Ground-state bootstrap of three planar rotors with gear-like coupling

The angles φⱼ have period 2π, and nⱼ = −i ∂/∂φⱼ has no cut-off. H = n₁² + n₂² + n₃² + V, with
  V = 2 cos φ₃ − cos(φ₁ + φ₂) − cos(2φ₁ + φ₃).
Bound the ground energy E₀ on both sides.

Bounds are rounded outwards (lower ones down, upper ones up). Gaps and growth factors come from the printed numbers.

The ground state is invariant under (φ₁, φ₂) → (φ₁ + π, φ₂ + π) and (φ₁, φ₂, φ₃) → (−φ₁, −φ₂, −φ₃). For an angle θ, write i[H, θ] = 2κm with [θ, m] = i, and V′ = i[m, V]. The stationarity of m sin tθ is the recursion 2κt⟨m cos tθ m⟩ = ⟨V′ sin tθ⟩ − ½κt³⟨cos tθ⟩. For instance, at t = 1:
  θ = 2φ₁ + φ₃: κ = 5, m = 0.4n₁ + 0.2n₃, V′ = −0.4 sin φ₃ + 0.4 sin(φ₁ + φ₂) + sin(2φ₁ + φ₃)
    ⟨m cos θ m⟩ = 0.05 − 0.02⟨cos 2φ₁⟩ − 0.25⟨cos(2φ₁ + φ₃)⟩ + 0.02⟨cos(φ₁ − φ₂ + φ₃)⟩ + 0.02⟨cos(2φ₁ + 2φ₃)⟩ − 0.02⟨cos(3φ₁ + φ₂ + φ₃)⟩ − 0.05⟨cos(4φ₁ + 2φ₃)⟩
  θ = φ₁ + φ₂: κ = 2, m = 0.5n₁ + 0.5n₂, V′ = sin(φ₁ + φ₂) + sin(2φ₁ + φ₃)
    ⟨m cos θ m⟩ = 0.125 − 0.25⟨cos(φ₁ + φ₂)⟩ + 0.125⟨cos(φ₁ − φ₂ + φ₃)⟩ − 0.125⟨cos(2φ₁ + 2φ₂)⟩ − 0.125⟨cos(3φ₁ + φ₂ + φ₃)⟩
  θ = φ₃: κ = 1, m = n₃, V′ = −2 sin φ₃ + sin(2φ₁ + φ₃)
    ⟨m cos θ m⟩ = −0.5 − 0.25⟨cos φ₃⟩ + 0.25⟨cos 2φ₁⟩ + 0.5⟨cos 2φ₃⟩ − 0.25⟨cos(2φ₁ + 2φ₃)⟩

For a real periodic F, H is the local energy ε = (H exp F)/exp F plus a positive form in the operators ∂ⱼ − ∂ⱼF. Take
  F = −0.8 cos φ₃ + 0.32 cos(φ₁ + φ₂) + 0.14 cos(2φ₁ + φ₃)
  ∂₁F = −0.32 sin(φ₁ + φ₂) − 0.28 sin(2φ₁ + φ₃)
  ∂₂F = −0.32 sin(φ₁ + φ₂)
  ∂₃F = 0.8 sin φ₃ − 0.14 sin(2φ₁ + φ₃)
  ε = −0.4714 + 1.2 cos φ₃ + 0.112 cos 2φ₁ − 0.36 cos(φ₁ + φ₂) + 0.32 cos 2φ₃ − 0.3 cos(2φ₁ + φ₃) − 0.0896 cos(φ₁ − φ₂ + φ₃) + 0.1024 cos(2φ₁ + 2φ₂) − 0.112 cos(2φ₁ + 2φ₃) + 0.0896 cos(3φ₁ + φ₂ + φ₃) + 0.049 cos(4φ₁ + 2φ₃)
A sum of squares proves ε ≥ −2.01, so E₀ ≥ −2.01.

At level L, an operator O combines products of up to L of V's exponentials, and of up to L − 1 with one nⱼ. Every state has ⟨O†O⟩ ≥ 0, and the ground state is stationary and has ⟨O†[H, O]⟩ ≥ 0 too. The least and greatest ⟨H⟩ that they allow bound E₀, by exactly checked semidefinite duals. The gap is from the lower bound to the best trial energy, relative to the energy gained from V, −E₀ ≈ 1.41.

L | operators | lower, from ⟨O†O⟩ alone | lower | upper | gap | seconds
1 | 10 | −1.77 | −1.59 | none | 0.13 | 0.08
2 | 46 | −1.437 | −1.4156 | 1.74 | 0.0042 | 2

Trial states give E₀ ≤ −1.17 (a product state) and E₀ ≤ −1.4097 (all |nⱼ| ≤ 9). With constraints left out at level 2:

restriction | lower | distance from the best trial energy grows by
no exponential multiplies an nⱼ | −1.452 | ×7.2
⟨O†[H, O]⟩ ≥ 0 only at level 1, stationarity kept | −1.431 | ×3.6
no new operator uses 2φ₁ + φ₃ | −1.461 | ×8.7
no new operator uses φ₁ + φ₂ | −1.457 | ×8.0
no new operator uses φ₃ | −1.498 | ×15

The constraints bound other means too. The last two columns are uncertified.

mean of | certified at level 2, with ⟨H⟩ ≤ the trial energy | an optimum of ⟨O†O⟩ ≥ 0 at level 1 | product state
cos(φ₁ + φ₂) | [0.401, 0.471] | 0.55 | 0.25
cos(2φ₁ + φ₃) | [0.203, 0.248] | 0.38 | 0.20
cos φ₃ | [−0.757, −0.737] | −0.76 | −0.76
n₁² | [0.173, 0.230] | 0.21 | 0.23
n₁n₂ | [0.076, 0.111] | 0.061 | 0 within 10⁻⁴
n₃² | [0.421, 0.461] | 0.34 | 0.45

Second-order perturbation theory gives −2.350, which is provably too low. The harmonic approximation min V + ½Σω, with min V ≈ −4 and ω ≈ 1.12, 2, 3.57, gives −0.655, which is provably too high.